Ground-state bootstrap of a chain of quartic oscillators

On the whole of ℝ⁴, with ħ = 1, H = ½(p_x² + p_y² + p_z² + p_w²) + V and
  V = 0.5(x² + y² + z² + w²) + 0.5(x⁴ + y⁴ + z⁴ + w⁴) + 0.1[(x − y)⁴ + (y − z)⁴ + (z − w)⁴].
Bound the ground energy E₀ on both sides.

Bounds, including derived ones, are rounded outwards (lower ones down, upper ones up). Widths and growth factors come from the printed numbers, and keep two significant digits.

Expanded, V = 0.6x⁴ − 0.4x³y + 0.6x²y² − 0.4xy³ + 0.7y⁴ − 0.4y³z + 0.6y²z² − 0.4yz³ + 0.7z⁴ − 0.4z³w + 0.6z²w² − 0.4zw³ + 0.6w⁴ + 0.5x² + 0.5y² + 0.5z² + 0.5w². The ground state is invariant under (x, y, z, w) → (−x, −y, −z, −w) and (x, y, z, w) → (w, z, y, x). The partial derivatives of V are
  V_x = 2.4x³ − 1.2x²y + 1.2xy² − 0.4y³ + x
  V_y = −0.4x³ + 1.2x²y − 1.2xy² + 2.8y³ − 1.2y²z + 1.2yz² − 0.4z³ + y
  V_z = −0.4y³ + 1.2y²z − 1.2yz² + 2.8z³ − 1.2z²w + 1.2zw² − 0.4w³ + z
  V_w = −0.4z³ + 1.2z²w − 1.2zw² + 2.4w³ + w
Stationarity, ⟨[H, O]⟩ = 0, gives
  O = xp_x: ⟨p_x²⟩ = 2.4⟨x⁴⟩ − 1.2⟨x³y⟩ + 1.2⟨x²y²⟩ − 0.4⟨xy³⟩ + ⟨x²⟩
  O = yp_y: ⟨p_y²⟩ = −0.4⟨x³y⟩ + 1.2⟨x²y²⟩ − 1.2⟨xy³⟩ + 2.8⟨y⁴⟩ − 1.2⟨y³z⟩ + 1.2⟨y²z²⟩ − 0.4⟨yz³⟩ + ⟨y²⟩
  O = xp_y − yp_x: −0.4⟨x⁴⟩ − 1.2⟨x³y⟩ + 1.6⟨xy³⟩ − 1.2⟨xy²z⟩ + 1.2⟨xyz²⟩ − 0.4⟨xz³⟩ + 0.4⟨y⁴⟩ = 0
  O = xp_z − zp_x: −2.4⟨x³z⟩ + 1.2⟨x²yz⟩ − 0.4⟨xy³⟩ − 1.2⟨xyz²⟩ + 2.8⟨xz³⟩ − 1.2⟨xz²w⟩ + 1.2⟨xzw²⟩ − 0.4⟨xw³⟩ + 0.4⟨y³z⟩ = 0
  O = yp_w − wp_y: 0.4⟨x³w⟩ − 1.2⟨x²yw⟩ + 1.2⟨xy²w⟩ − 2.8⟨y³w⟩ + 1.2⟨y²zw⟩ − 0.4⟨yz³⟩ − 1.2⟨yzw²⟩ + 2.4⟨yw³⟩ + 0.4⟨z³w⟩ = 0
  O = zp_w − wp_z: 0.4⟨y³w⟩ − 1.2⟨y²zw⟩ + 1.2⟨yz²w⟩ − 0.4⟨z⁴⟩ − 1.6⟨z³w⟩ + 1.2⟨zw³⟩ + 0.4⟨w⁴⟩ = 0
So E₀ = ⟨ε⟩, with ε = 1.8x⁴ − 1.2x³y + 1.8x²y² − 1.2xy³ + 2.1y⁴ − 1.2y³z + 1.8y²z² − 1.2yz³ + 2.1z⁴ − 1.2z³w + 1.8z²w² − 1.2zw³ + 1.8w⁴ + x² + y² + z² + w².

Every state has ⟨O†O⟩ ≥ 0, and the ground state also has ⟨O†[H, O]⟩ ≥ 0, as O cannot lower its energy. For O = ∂_x + W, with a polynomial W, these are ⟨P⟩ ≥ 0 and ⟨N⟩ ≥ 0, where
  P = xV_x + W² − W_x, N = ½V_xx − 2WV_x + 0.5|∇W|², and likewise in the other variables.

From below:
  O = ∂_x + 1.5x − 0.1y: P₁ = 2.4x⁴ − 1.2x³y + 1.2x²y² − 0.4xy³ + 3.25x² − 0.3xy + 0.01y² − 1.5
  O = ∂_y − 0.1x + 1.6y − 0.1z: P₂ = −0.4x³y + 1.2x²y² − 1.2xy³ + 2.8y⁴ − 1.2y³z + 1.2y²z² − 0.4yz³ + 0.01x² − 0.32xy + 0.02xz + 3.56y² − 0.32yz + 0.01z² − 1.6
  O = ∂_z − 0.1y + 1.6z − 0.1w: P₃ = −0.4y³z + 1.2y²z² − 1.2yz³ + 2.8z⁴ − 1.2z³w + 1.2z²w² − 0.4zw³ + 0.01y² − 0.32yz + 0.02yw + 3.56z² − 0.32zw + 0.01w² − 1.6
  O = ∂_w − 0.1z + 1.5w: P₄ = −0.4z³w + 1.2z²w² − 1.2zw³ + 2.4w⁴ + 0.01z² − 0.3zw + 3.25w² − 1.5
  ε − 0.5P₁ − 0.5P₂ − 0.5P₃ − 0.5P₄ = 0.6x⁴ − 0.4x³y + 0.6x²y² − 0.4xy³ + 0.7y⁴ − 0.4y³z + 0.6y²z² − 0.4yz³ + 0.7z⁴ − 0.4z³w + 0.6z²w² − 0.4zw³ + 0.6w⁴ − 0.63x² + 0.31xy − 0.01xz − 0.79y² + 0.32yz − 0.01yw − 0.79z² + 0.31zw − 0.63w² + 3.1
This is 2.55 plus a sum of squares, whose exact Gram matrix has size 10.
Hence E₀ ≥ 2.55.

From above:
  O = ∂_x + 2.1x − 0.1y: N₅ = −10.08x⁴ + 5.52x³y − 5.28x²y² + 1.92xy³ − 0.08y⁴ − 0.6x² − xy + 0.6y² + 2.71
  O = ∂_y − 0.1x + 2.3y − 0.1z: N₆ = −0.08x⁴ + 2.08x³y − 0.08x³z − 5.76x²y² + 0.24x²yz + 6.08xy³ − 0.48xy²z + 0.24xyz² − 0.08xz³ − 12.88y⁴ + 6.08y³z − 5.76y²z² + 2.08yz³ − 0.08z⁴ + 0.6x² − xy − 0.4y² − yz + 0.6z² + 3.155
  O = ∂_z − 0.1y + 2.3z − 0.1w: N₇ = −0.08y⁴ + 2.08y³z − 0.08y³w − 5.76y²z² + 0.24y²zw + 6.08yz³ − 0.48yz²w + 0.24yzw² − 0.08yw³ − 12.88z⁴ + 6.08z³w − 5.76z²w² + 2.08zw³ − 0.08w⁴ + 0.6y² − yz − 0.4z² − zw + 0.6w² + 3.155
  O = ∂_w − 0.1z + 2.1w: N₈ = −0.08z⁴ + 1.92z³w − 5.28z²w² + 5.52zw³ − 10.08w⁴ + 0.6z² − zw − 0.6w² + 2.71
  −ε − 0.27N₅ − 0.25N₆ − 0.25N₇ − 0.27N₈ = 0.9416x⁴ − 0.8104x³y + 0.02x³z + 1.0656x²y² − 0.06x²yz − 0.8384xy³ + 0.12xy²z − 0.06xyz² + 0.02xz³ + 1.1616y⁴ − 0.84y³z + 0.02y³w + 1.08y²z² − 0.06y²zw − 0.84yz³ + 0.12yz²w − 0.06yzw² + 0.02yw³ + 1.1616z⁴ − 0.8384z³w + 1.0656z²w² − 0.8104zw³ + 0.9416w⁴ − 0.988x² + 0.52xy − 1.212y² + 0.5yz − 1.212z² + 0.52zw − 0.988w² − 3.0409
This is −3.88 plus a sum of squares, whose exact Gram matrix has size 10.
Hence E₀ ≤ 3.88.

Give weight 1 to x, y, z and w and weight 2 to each momentum. Both conditions, for all O up to a total weight, and stationarity, for products of two such O, form a semidefinite program in the moments. Its least and greatest ⟨H⟩ bound E₀, and its duals are checked exactly. The width between the bounds is relative to the zero-point energy, E₀ − min V ≈ 3.04.

constraints | free moments | lower | upper | width | seconds
⟨V⟩ with position moments only | 25 | 0 | none | — | 0.06
weight 2, without ⟨O†[H, O]⟩ ≥ 0 | 23 | 2.61 | none | — | 0.08
weight 2 (19 operators) | 23 | 2.61 | 3.72 | 0.37 | 0.1
weight 3 (55 operators) | 79 | 3.0414 | 3.081 | 0.013 | 0.8
weight 4 (140 operators) | 209 | 3.0439546 | 3.04433 | 1.2×10⁻⁴ | 12

Trial states give E₀ ≤ 3.068 (Hartree product) and E₀ ≤ 3.0439645 (15 oscillator states a variable). The bootstrap's upper bound passes the first at weight 4.

With constraints left out at weight 3, each bound's distance from the opposite end of the best interval, [3.0439546, 3.0439645], grows by the factor in brackets:

restriction | lower | upper
momenta appear in no product | 3.0353 (×3.4) | 3.70 (×18)
no O above weight 2 mixes variables | 3.008 (×14) | 3.113 (×1.9)
⟨O†O⟩ only without momenta | 1.45 (×620) | 3.71 (×18)
no O of weight 3 acts on x or w | 2.81 (×91) | 3.44 (×11)
no O of weight 3 acts on y or z | 2.81 (×91) | 3.43 (×10)

The same constraints bound other means. The further columns are uncertified.

mean of | certified at weight 3 | a loose optimum at weight 2, without ⟨O†[H, O]⟩ ≥ 0 | Hartree product state
x² | [0.2793, 0.2870] | 0.3446 | 0.28
y² | [0.2630, 0.2697] | 0.32 | 0.26
xy | [0.0201, 0.0267] | 0.019 | 0 within 10⁻⁴
yw | [−0.0002, 0.0058] | 0.0030 | 0 within 10⁻⁴
x⁴ | [0.2260, 0.2352] | 0.1243 | 0.22
p_x² | [0.889, 0.905] | 0.73 | 0.90

The loose optimum has ⟨x⁴⟩/⟨x²⟩² = 1.05, while the true ratio is in [2.74, 3.02]. The covariance of x and y is in [0.0201, 0.0267], so they are correlated. The variance of x is at least 0.279, so the dipole sum rule makes its polarizability at least 4 × 0.279² ≥ 0.311.